Moment hierarchy for the mixed-spin (1, 1/2) Heisenberg model on a partly diamond-decorated hexaboride net, J = (1, 0.5, 0.5)

Spins 1 (A sites) and 1/2 (B sites) sit on the infinite hexaboride net with each bond of one kind replaced by a bonded pair of sites, each joined to both its ends. Its 3D cell has twelve sites (A1 to A6, B1 to B6), and B5(1,0,0) is B5 shifted by (1,0,0) cells. Each cell's 27 bonds form three symmetry classes:
class 1, J₁ = 1: A1–A2, A1–A3, A1–A4, A1–A5, A2–A3, A2–A4, A2–A6, A3–A5, A3–A6, A4–A5, A4–A6, A5–A6 (original bonds, making octahedra)
class 2, J₂ = 0.5: A1–B5(1,0,0), A1–B6(1,0,0), A2–B1, A2–B4, A3–B2, A3–B3, A4–B2(0,0,1), A4–B3(0,0,1), A5–B1(0,1,0), A5–B4(0,1,0), A6–B5, A6–B6 (making squares)
class 3, J₃ = 0.5: B1–B4, B2–B3, B5–B6 (making dimers)
H = Σ J Sᵢ·Sⱼ counts each bond once, with ħ = 1. Bound the ground-state energy per site, e.

Bounds and proved ranges are rounded outwards (lower ends down, upper ends up). Gaps and percentages come from the printed numbers.

Let c₁, c₂, c₃ be the means of ⟨S·S⟩ over each class. Then e = c₁ + 0.5 c₂ + 0.125 c₃. Adding angular momenta shows 2c₂ ≥ −3/2 on a two-arm star (B1, A2, A5(0,−1,0)), 2c₂ + c₃ ≥ −7/4 on a three-arm star (B1, B4, A2, A5(0,−1,0)) and 3c₁ ≥ −3 on a triangle (A1, A2, A4). Multiplying by 0.125, 0.125 and 1/3 and summing gives e ≥ −1.4063.

Any state bounds e from above. These repeat a unit along the given cell vectors, perhaps with commuting or disjoint gates on top, so that interval arithmetic can evaluate them on the infinite lattice.
optimized unit | repeated by | e ≤
twelve unentangled spins | (1,0,0) (0,1,0) (0,0,1) | −0.7187
twelve spins with 27 commuting gates exp(−iθSᶻSᶻ), one a bond, in local axes | (1,0,0) (0,1,0) (0,0,1) | −0.8581
one 12-site cluster | (1,0,0) (0,1,0) (0,0,1) | −0.8818
two 12-site clusters joined by six 3-site gates | (1,0,0) (0,1,0) (0,0,2) | −0.9058

The matrix ⟨P†Q⟩ over any list of operators is positive semidefinite in every state. A ground state averaged over symmetries keeps its energy, so entries can be equated under translations and 96 point operations, and many vanish or coincide by spin symmetries and time reversal. Optimizing over the remaining entries, or moments, is a semidefinite program, whose dual certificate is verified in interval arithmetic. Lists are centred on A1 and B1, with 1 included, and reach is the sum of an operator's sites' distances from the centre, in bonds. For example, with A1, A2, B5(1,0,0) as sites 0 to 2, the matrix's real part, summed over components, includes
P \ Q | S₀ | S₁ | S₂ | iS₀×S₁ | iS₀×S₂
S₀ | 2 | c₁ | c₂ | −c₁ | −c₂
S₁ | c₁ | 2 | ⟨S₁·S₂⟩ | c₁ | 0
S₂ | c₂ | ⟨S₁·S₂⟩ | 3/4 | 0 | c₂
iS₀×S₁ | −c₁ | c₁ | 0 | 4 − c₁ − ⟨(S₀·S₁)²⟩ | 2⟨S₁·S₂⟩ − Re⟨(S₀·S₁)(S₀·S₂)⟩
iS₀×S₂ | −c₂ | 0 | c₂ | 2⟨S₁·S₂⟩ − Re⟨(S₀·S₁)(S₀·S₂)⟩ | 1 − (1/2)c₂

rung | operators added (how many at each centre) | moments | e ≥ | relative gap to −0.9058 | uncertified c₁, c₂, c₃ | seconds
1 | Sᵢ to reach 1 (7+4) | 6 | −1.5187 | 68% | −1.00, −1.22, 0.75 | <0.1
2 | Sᵢ to reach 4 (53+42) | 63 | −1.5187 | 68% | −1.00, −1.22, 0.75 | <0.1
3 | Sᵢ·Sⱼ on bonds to reach 8 (98+75) | 241 | −1.3903 | 53% | −1.00, −0.84, 0.25 | 0.3
4 | Sᵢ×Sⱼ on bonds to reach 7 (78+73) | 505 | −0.9839 | 8.6% | −0.70, −0.64, 0.25 | 0.8
5 | rank-2 SᵢSⱼ on bonds to reach 7 (78+73) | 505 | −0.9839 | 8.6% | −0.70, −0.64, 0.25 | 0.9
6 | products of spins two steps apart to reach 3 (108+51) | 909 | −0.9604 | 6.0% | −0.68, −0.63, 0.25 | 2
7 | three-spin products to reach 3 (132+48) | 1328 | −0.9470 | 4.5% | −0.67, −0.63, 0.25 | 5
8 | Sᵢ·Sⱼ on bonds to reach 9 (160+111); products of spins two steps apart to reach 6 (324+333); three-spin products to reach 6 (368+256) | 4453 | −0.9432 | 4.1% | −0.67, −0.62, 0.25 | 59
Rank 2 is the symmetric traceless part of the tensor product, and pairs two steps apart get all three products. Three-spin products live on connected triples, as Sᵢ(Sⱼ·Sₖ) and Sᵢ·(Sⱼ×Sₖ). The levels of a two-arm star require 2c₂ ≥ −1.5, but rungs 1, 2 and 3 have −2.44, −2.44 and −1.68. Rung 4 has −1.28.

Starting from rung 7's −0.9470, each group of operators is either dropped or extended by one shell, and the extensions' gains were used to choose rung 8:
operators | e ≥ if dropped | next reach (how many) | moments | e ≥ if extended
Sᵢ | −0.9576 | 5 (99+76) | 1582 | −0.9468
Sᵢ·Sⱼ on bonds | −0.9493 | 9 (160+111) | 1488 | −0.9469
Sᵢ×Sⱼ on bonds | −0.9648 | 8 (98+75) | 1408 | −0.9469
rank-2 SᵢSⱼ on bonds | −0.9470 | 8 (98+75) | 1408 | −0.9470
products of spins two steps apart | −0.9513 | 4 (192+117) | 1663 | −0.9457
three-spin products | −0.9604 | 4 (224+80) | 1637 | −0.9457
Dropping Sᵢ×Sⱼ on bonds costs most, 0.0178 or 43% of that rung's gap. Adding Sᵢ·Sⱼ on bonds gained 0.1284 at first, but only 0.0023 of that is lost by dropping them now.

Rung 8 raises the −1.4063 worked out above to −0.9432, with a separate certificate that isn't printed. So −0.9432 ≤ e ≤ −0.9058, which is 0.1871 to 0.2245 below the unentangled state's −0.7187. Diagonalizing 12 sites with periods (1,0,0) (0,1,0) (0,0,1) gives an uncertified −0.9718, which the lower bound rules out for the infinite lattice. Minimizing and maximizing a mean under rung 7 and e ≤ −0.9058 bounds it too.
symmetry-averaged mean | rung 8, uncertified | best trial state | proved range
c₁ | −0.665 | −0.656 | −0.723 to −0.575
c₂ | −0.618 | −0.562 | −0.723 to −0.341
c₃ | 0.250 | 0.250 | ≥ −0.188
S·S on A1–A6(1,0,0) (2 steps) | 0.708 | not run | −0.052 to 0.986 (valid, but the solve stopped short)
S·S on A1–A6 (2 steps) | 0.945 | not run | ≥ 0.689
S·S on A1–A2(1,0,0) (3 steps) | −0.334 | not run | −0.564 to 0.071
S·S on A1–B5 (3 steps) | −0.433 | not run | not run
S·S on A1–B1(1,0,0) (4 steps) | 0.200 | not run | not run

At other values of J₂, rung 7 and a state with commuting gates, its repeating unit and angles chosen afresh for each row, give these bounds, beside the rung's uncertified means:
J₂ | e ≥ | e ≤ | relative gap | c₁ | c₂ | c₃ | S·S on A1–A6(1,0,0)
−0.1 | −0.8438 | −0.7203 | 17% | −0.75 | 0.00 | −0.75 | 0.00
0.1 | −0.8438 | −0.7203 | 17% | −0.75 | 0.00 | −0.75 | 0.00
0.3 | −0.8438 | −0.7450 | 13% | −0.75 | 0.00 | −0.75 | 0.0001
0.7 | −1.0760 | −0.9775 | 10% | −0.64 | −0.66 | 0.25 | 0.80
0.9 | −1.2105 | −1.1010 | 9.9% | −0.63 | −0.68 | 0.25 | 0.84
1.3 | −1.4880 | −1.3560 | 9.7% | −0.60 | −0.70 | 0.25 | 0.88